Electrons at fillings 2/11, 1/3 and 4/9 of the n = 2 Landau level, near a stronger dielectric

Spin-polarized electrons on the infinite plane are confined to the n = 2 Landau level, with ν particles per flux quantum. Lengths are in magnetic lengths ℓ, and energies in e²/ℓ. A half-space with 9 times the host's permittivity begins at distance 3, which gives each unit charge an image −0.8. The pair potential is v(r) = 1/r − 0.8/√(r² + 36), with transform v̂(k) = 2π(1 − 0.8 exp(−6k))/k. The level's form factor is F = 1 − x + (1/8)x², with x = k². We bound ε, the least interaction energy per particle less the uniform mean field, in this projected model.

Bounds are rounded outwards: lower ones and their terms down, and upper ones (the trial states' energies) up. Gaps and percentages come from the printed numbers.

The guiding centres Rⱼ have a structure factor s = ⟨|Σⱼ exp(ik·Rⱼ)|²⟩/N ≥ 0, averaged over angles and without the mean density's peak. Write x = k² and [f] = ∫s f exp(−x/2) dx. A particle has on average aₘ = 2ν − 2(−1)ᵐ + [Lₘ] ≥ 0 partners of relative angular momentum m, with Laguerre's Lₘ(x). The statistics make aₘ = 0 for even m. With U = (1 − x + (1/8)x²)² v̂/(4π), ε = ε₀ + [U]/2, where ε₀ = −½∫U exp(−x/2) dx = −0.34193, rounded down. Since s ≥ 0, any W ≤ U has [W] ≤ [U]. A certificate is a W whose moment the constraints bound from below. Interval arithmetic proves each inequality for all x > 0.

Those are the pair constraints. For three-fermion operators O, ⟨O†O + OO†⟩ ≥ 0 gives matrix conditions on the same unknowns. T2 is for a pair with odd m and a hole with angular momentum j about it, up to some m + j. Its diagonal is aₘ/4 + [ψ] ≥ 1, where ψ = 2(i!/(i + l)!) xˡ Lᵢ⁽ˡ⁾(x)² exp(−x/2), i = min(m, j) and l = |m − j|. T1 is for three particles, up to some total angular momentum, and starts with 3a₁ + a₃ ≥ 16 − 16/(3ν).

ν = 2/11.
W = 0.0854L₀ + 0.0456L₂ + 0.0199L₃ + 0.0665L₄ + 0.0133L₅ = 0.2307 − 0.4834x + 0.6373x²/2 − 0.4189x³/6 + 0.133x⁴/24 − 0.0133x⁵/120 ≤ U

x | 0.5 | 1.2 | 2 | 5.2 | 7 | 13.3
U | 0.1973 | 0.0002 | 0.0884 | 0.1474 | 0.0030 | 13.20
W | 0.0603 | 0.00005 | 0.0651 | 0.1470 | −0.0436 | 13.19

So [W] = 0.3286 − 0.4614ν + 0.0199a₃ + 0.0133a₅, and ε ≥ −0.34193 + 0.12235 = −0.21958.

ν = 1/3. Use T2 for m = 1 and j = 1, with ψ = 2(1 − x)² exp(−x/2). The optimum with pair constraints alone violates it, with a₁/4 + [ψ] = 0.908.
W = 0.0536L₀ + 0.014625L₁ + 0.0322L₂ + 0.0545L₄ + 0.0077L₅ + 0.0585ψ = 0.162625 − 0.335525x + 0.4362x²/2 − 0.295x³/6 + 0.093x⁴/24 − 0.0077x⁵/120 + 0.0585ψ ≤ U

x | 0.5 | 1.3 | 2 | 4 | 5.7 | 10 | 14.2
U | 0.1973 | 0.0035 | 0.0884 | 0.2500 | 0.0854 | 1.937 | 19.12
W | 0.0663 | 0.0033 | 0.0736 | 0.2323 | 0.0847 | 1.848 | 19.12

So [W] = 0.29445 − 0.32525ν + 0.0077a₅ + 0.0585(a₁/4 + [ψ] − 1), and ε ≥ −0.34193 + 0.09301 = −0.24892.

ν = 4/9. Use T2 for m = 1 and j = 1, with ψ = 2(1 − x)² exp(−x/2). The optimum with pair constraints alone violates it, with a₁/4 + [ψ] = 0.769.
W = 0.0532L₀ + 0.014275L₁ + 0.032L₂ + 0.0541L₄ + 0.0072L₅ + 0.0571ψ = 0.160775 − 0.330675x + 0.4286x²/2 − 0.2884x³/6 + 0.0901x⁴/24 − 0.0072x⁵/120 + 0.0571ψ ≤ U

x | 0.5 | 1.3 | 2 | 4 | 5.8 | 10 | 15.1
U | 0.1973 | 0.0035 | 0.0884 | 0.2500 | 0.0735 | 1.937 | 26.69
W | 0.0655 | 0.0033 | 0.0723 | 0.2293 | 0.0729 | 1.821 | 26.62

So [W] = 0.29275 − 0.32155ν + 0.0072a₅ + 0.0571(a₁/4 + [ψ] − 1), and ε ≥ −0.34193 + 0.07491 = −0.26702.

Upper bounds come from Hartree–Fock states. Uniform occupation gives νε₀, and each density wave adds its direct energy less its exchange.

State | ν = 2/11 | ν = 1/3 | ν = 4/9
uniform occupation | −0.0621 | −0.1139 | −0.1519
stripes | −0.1679 (period 6.2) | −0.2136 (period 6.1) | −0.2388 (period 6.2)
triangular Wigner crystal | −0.1896 | −0.1974 | −0.2180
triangular crystal of 2-particle bubbles | −0.1707 | −0.2221 | −0.2331
triangular crystal of 3-particle bubbles | −0.1156 | −0.2159 | −0.2404
triangular crystal of 4-particle bubbles | – | −0.1916 | −0.2341

Optimized lower bounds follow, first from the pair constraints up to a given m, and last with one group of them left out.

Constraints | ν = 2/11 | ν = 1/3 | ν = 4/9 | Time
s ≥ 0 alone | −0.3420 | −0.3420 | −0.3420 | –
m ≤ 1 | −0.3420 | −0.3420 | −0.3420 | 0.1 s
m ≤ 3 | −0.3420 | −0.3420 | −0.3420 | 0.1 s
m ≤ 5 | −0.2194 | −0.2527 | −0.2725 | 0.1 s
m ≤ 7 | −0.2105 | −0.2500 | −0.2723 | 0.1 s
m ≤ 11 | −0.2099 | −0.2494 | −0.2720 | 0.1 s
m ≤ 15 | −0.2098 | −0.2493 | −0.2719 | 0.1 s
m ≤ 19 | −0.2096 | −0.2493 | −0.2719 | 0.3 s
pairs and T1 to 15 | −0.2096 | −0.2493 | −0.2623 | 0.3 s
pairs and T2 to 4 | −0.2096 | −0.2466 | −0.2656 | 0.2 s
pairs and T2 to 10 | −0.2094 | −0.2440 | −0.2616 | 0.4 s
pairs and T1 to 15 and T2 to 16 | −0.2083 | −0.2416 | −0.2583 | 1.2 s
m ≤ 19 without the statistics' zeros | −0.2098 | −0.2499 | −0.2722 | –
m ≤ 19 without aₘ ≥ 0 | −0.2406 | −0.2593 | −0.2731 | –

With gaps relative to the best trial state's gain over uniform occupation:
At ν = 2/11, −0.2083 ≤ ε ≤ −0.1896 (15%); T1 and T2 close 6.5% of the gap that pairs leave.
At ν = 1/3, −0.2416 ≤ ε ≤ −0.2221 (18%); T1 and T2 close 28% of the gap that pairs leave.
At ν = 4/9, −0.2583 ≤ ε ≤ −0.2404 (20%); T1 and T2 close 43% of the gap that pairs leave.

The first amplitudes at the relaxations' optima are uncertified, and 0 means under 0.0005.

m | 1 | 3 | 5 | 7
pseudopotential Vₘ | 0.247 | 0.209 | 0.159 | 0.109
ν = 2/11: aₘ with pair constraints | 0 | 0 | 0 | 0
with T1 and T2 | 0.01 | 0 | 0 | 0.52
in the best trial state | 0.01 | 0.09 | 0.46 | 1.09
ν = 1/3: aₘ with pair constraints | 1.24 | 0 | 0 | 1.66
with T1 and T2 | 1.20 | 0.21 | 0.15 | 2.53
in the best trial state | 1.04 | 0.38 | 1.08 | 1.63
ν = 4/9: aₘ with pair constraints | 1.95 | 0.30 | 0 | 5.12
with T1 and T2 | 1.66 | 0.88 | 0.75 | 2.75
in the best trial state | 1.59 | 1.14 | 1.34 | 1.82